The mixture A₆B₅ in a one-dimensional trap, with contact forces

Six bosons A of mass 1 and five bosons B of mass 1 move in ℝ, each with p²/2m + ½mx² (ħ = ω = 1). A pair at distance r has V = 0.1δ(r) for AA, V = −0.2δ(r) for AB and V = 0.1δ(r) for BB. E is the ground-state energy.

Bounds, including those on the pairs' levels, are rounded outwards (lower ones down, upper ones up). The gap and percentages come from the printed numbers.

The total mass is 6 + 5 = 11. Post's identity makes H − 1/2 a sum of pair terms ½wp² + ½kr² + V, with k = mm′/11 and w = (m + m′)²/(11mm′). For gδ(r) the lowest level is η√(wk), where 2Γ(¾ − η/2)/Γ(¼ − η/2) = −γ and γ = g/(w³k)^¼.
pair | number | k | w | √(wk) | γ | η | level ≥
AA | 15 | 1/11 | 4/11 | 0.18182 | 0.38891 | 0.68919 | 0.1253
AB | 30 | 1/11 | 4/11 | 0.1818 | −0.7778 | −0.0995 | −0.0181
BB | 10 | 1/11 | 4/11 | 0.18182 | 0.38891 | 0.68919 | 0.1253
So E ≥ 0.5 + 15 × 0.1253 − 30 × 0.0181 + 10 × 0.1253 = 3.0895.

The internal kinetic energy of A₆ and B₅ can be reshared, since any normalized mix of pᵢ − P/N, pⱼ − P′/N′ and two species' relative momentum is conjugate to r, with P and P′ their total momenta. A share s from N bosons of total mass M gives like pairs w = 4s/M, and n unlike pairs √w = Σ√(s(N − 1)²/Mn) + √((M + M′)²/11MM′n). A gives 0.25 (was 6/11) to AA and 0.75 (was 5/11) to AB; B gives 0.81 (was 6/11) to AB and 0.19 (was 5/11) to BB (20 ms to optimize).
pair | w, rounded down | √(wk) | γ | η | level ≥
AA | 0.25 × 2/3 ≥ 0.16666 | 0.1231 | 0.6982 | 0.8038 | 0.0989
AB | [√(0.75 × 5/36) + √(0.81 × 8/75) + √(11/900)]² ≥ 0.52888 | 0.2193 | −0.5873 | 0.0809 | 0.0177
BB | 0.19 × 4/5 ≥ 0.15200 | 0.11755 | 0.7481 | 0.81993 | 0.0963
Now E ≥ 0.5 + 15 × 0.0989 + 30 × 0.0177 + 10 × 0.0963 = 3.4775.

From above take exp(−½Σar²), with a = 0.075 for AA, 0.13 for AB and 0.074 for BB. A pair has ⟨r²⟩ = (1/2)R and ⟨δ⟩ = 1/√(πR), where R is its resistance in a network of conductances a. Modes within A have stiffness 6 × 0.075 + 5 × 0.13 = 1.1 and within B have stiffness 6 × 0.13 + 5 × 0.074 = 1.15. Energies are rounded up.
pair | R | (1/4)a(1/m + 1/m′) | (1/4)kR | ⟨V⟩ | all such pairs
AA | 2/1.1 ≈ 1.8182 | 0.03750 | 0.04133 | 0.04185 | 1.81020
AB | (5/6)/1.1 + (4/5)/1.15 + 1/3.900 ≈ 1.7096 | 0.06500 | 0.03886 | −0.08629 | 0.52710
BB | 2/1.15 ≈ 1.739 | 0.03700 | 0.03953 | 0.04279 | 1.19320
With the centre of mass, E ≤ 4.0305.

So 3.4775 ≤ E ≤ 4.0305. The gap 0.5530 is 15% of the trial state's Σ|⟨V⟩| = 3.64, and resharing closed 41% of Post's. Gaussians of the unrounded widths overshoot the reshared levels by totals of 0.1079 for AA, 0.3663 for AB and 0.0787 for BB, leaving 0.0001 for the trial state's extra kinetic energy and rounding. Attraction wins, as E is below the free 5.5.

Changing only AB gives:
V for AB | A's share to AB | Post | reshared | upper
0.2δ(r) | 0.48 | 8.153 | 8.154 | 8.643
−0.1δ(r) | 0.63 | 4.961 | 5.052 | 5.290
−0.4δ(r) | 0.88 | −2.494 | −0.530 | 1.211